Effective mass along ∇z from the ground state's density, in a tetragonal lattice with space group P4₂mc

In the infinite continuum, H = −∇² + (∇²√ρ)/√ρ has ground state √ρ, where

ρ = 1 + 0.2 C₁ − 0.4 C₂ + 0.3 C₃
C₁ = cos x + cos y
C₂ = cos x sin z − cos y sin z
C₃ = sin 2z

The coordinates are the phases of the reciprocal basis vectors, in which ∇² = ∂x² + ∂y² + 0.75∂z². For small k along ∇z the lowest band is φ|k|². Bound φ = m/m*, which is also a mean-field condensate's superfluid fraction at this density.

Bounds are rounded outwards (lower ones down, upper ones up). Percentages come from the printed numbers.

For periodic u, the state √ρ exp(iκ(z + u)) has energy κ²J, where J = ⟨ρ|∇(z + u)|²⟩ is a mean over the cell. The best u is exact to order κ², so φ = min J/0.75. Subdividing the cell proves 0.04 ≤ ρ ≤ 1.96, so φ ≥ 0.04. By Cauchy–Schwarz, any conserved current also gives a lower bound. A uniform one gives φ ≥ 1/⟨1/ρ⟩ ≥ 0.74, and straight streamlines (Leggett) the mean of each line's harmonic mean, φ ≥ 0.82. At fixed z, ρ averages to 1 + 0.3 sin 2z, so the best u(z) gives the harmonic mean of that, φ ≤ 0.954.

Any u has a residual r = ∇·ρ∇(z + u), and correcting it would lower J by exactly ⟨r (−∇·ρ∇)⁻¹ r⟩. Replacing ρ there by its extremes puts the minimum between J − R/0.04 and J − R/1.96, where R = ⟨r (−∇²)⁻¹ r⟩. These ten waves are needed, with −∇²f = tf:

wave | t | mean square
f₁ = cos x cos z − cos y cos z | 1.75 | 1/2
f₂ = cos 2z | 3 | 1/2
f₃ = cos x sin z − cos y sin z | 1.75 | 1/2
f₄ = sin 2z | 3 | 1/2
f₅ = cos x cos 2z + cos y cos 2z | 4 | 1/2
f₆ = cos 2x cos z − cos 2y cos z | 4.75 | 1/2
f₇ = cos x cos y sin 2z | 5 | 1/8
f₈ = cos 2x sin 2z + cos 2y sin 2z | 7 | 1/2
f₉ = cos x sin 3z − cos y sin 3z | 7.75 | 1/2
f₁₀ = sin 4z | 12 | 1/2

∇z·∇C₁ = 0, ∇z·∇C₂ = 0.75 f₁ and ∇z·∇C₃ = 1.5 f₂. So u = 0 has r = −0.3 f₁ + 0.45 f₂ and R = 0.3²×(1/2)/1.75 + 0.45²×(1/2)/3 ≈ 0.059464, giving −0.983 ≤ φ ≤ 0.960, which gains nothing from below. Next vary u in f₁ and f₂.

−∇·(C₁∇f₁) = (11/8) f₆
−∇·(C₂∇f₁) = (3/4) f₄ − (5/2) f₇ + (7/8) f₈
−∇·(C₃∇f₁) = (1/8) f₃ + (13/8) f₉
−∇·(C₁∇f₂) = 3 f₅
−∇·(C₂∇f₂) = −(3/4) f₃ + (9/4) f₉
−∇·(C₃∇f₂) = 3 f₁₀

With coefficients c₁ and c₂, J = 0.75 + 0.3 c₁ − 0.45 c₂ + 0.875 c₁² + 1.5 c₂². Near its minimum, u = −0.17 f₁ + 0.15 f₂ has J ≈ 0.691 and
r = −0.0025 f₁ − 0.038625 f₃ − 0.051 f₄ − 0.09 f₅ + 0.04675 f₆ + 0.17 f₇ − 0.0595 f₈ + 0.217875 f₉ − 0.135 f₁₀.
Then R ≈ 0.00690 (its largest parts being 44% from f₉, 15% from f₅ and 11% from f₁₀), so 0.69 ≤ φ ≤ 0.92. The best u has the symmetry of ∇z·∇ρ, and all such waves up to a cutoff give:

symmetrized waves in u | J/0.75 ≤ | φ ≥ | φ ≤ | width/(1 − φ) | time
6 with t ≤ 3 | 0.92 | 0.70 | 0.92 | 236% | 0.9 ms
16 with t ≤ 5.75 | 0.92 | 0.76 | 0.92 | 172% | 0.8 ms
39 with t ≤ 12 | 0.910 | 0.876 | 0.909 | 35% | 1 ms
88 with t ≤ 22.75 | 0.9075 | 0.8994 | 0.9073 | 8.5% | 2 ms
197 with t ≤ 40.75 | 0.9070 | 0.9051 | 0.9069 | 1.9% | 4 ms
437 with t ≤ 72 | 0.90679 | 0.90641 | 0.90678 | 0.40% | 10 ms
640 with t ≤ 94 | 0.90677 | 0.90661 | 0.90676 | 0.16% | 21 ms

So 1.10282 ≤ m*/m ≤ 1.10302. The table's percentages take 1 − φ as 0.09324. Second order in ρ − 1 gives 1 − 0.059464/0.75, which is provably too high, by about 15% of 1 − φ. Along ∇x, φ lies in [0.9527, 0.9529], so that direction is lighter.

Changing the modulation gives:

ρ | second order | certified φ
1 + 0.1 C₁ − 0.2 C₂ + 0.15 C₃ | 0.9802 | [0.9795, 0.9796]
1 − 0.4 C₂ + 0.3 C₃ | 0.9207 | [0.9093, 0.9095]
1 + 0.2 C₁ + 0.3 C₃ | 0.9550 | [0.9522, 0.9523]
1 + 0.2 C₁ − 0.4 C₂ | 0.9657 | [0.9629, 0.9630]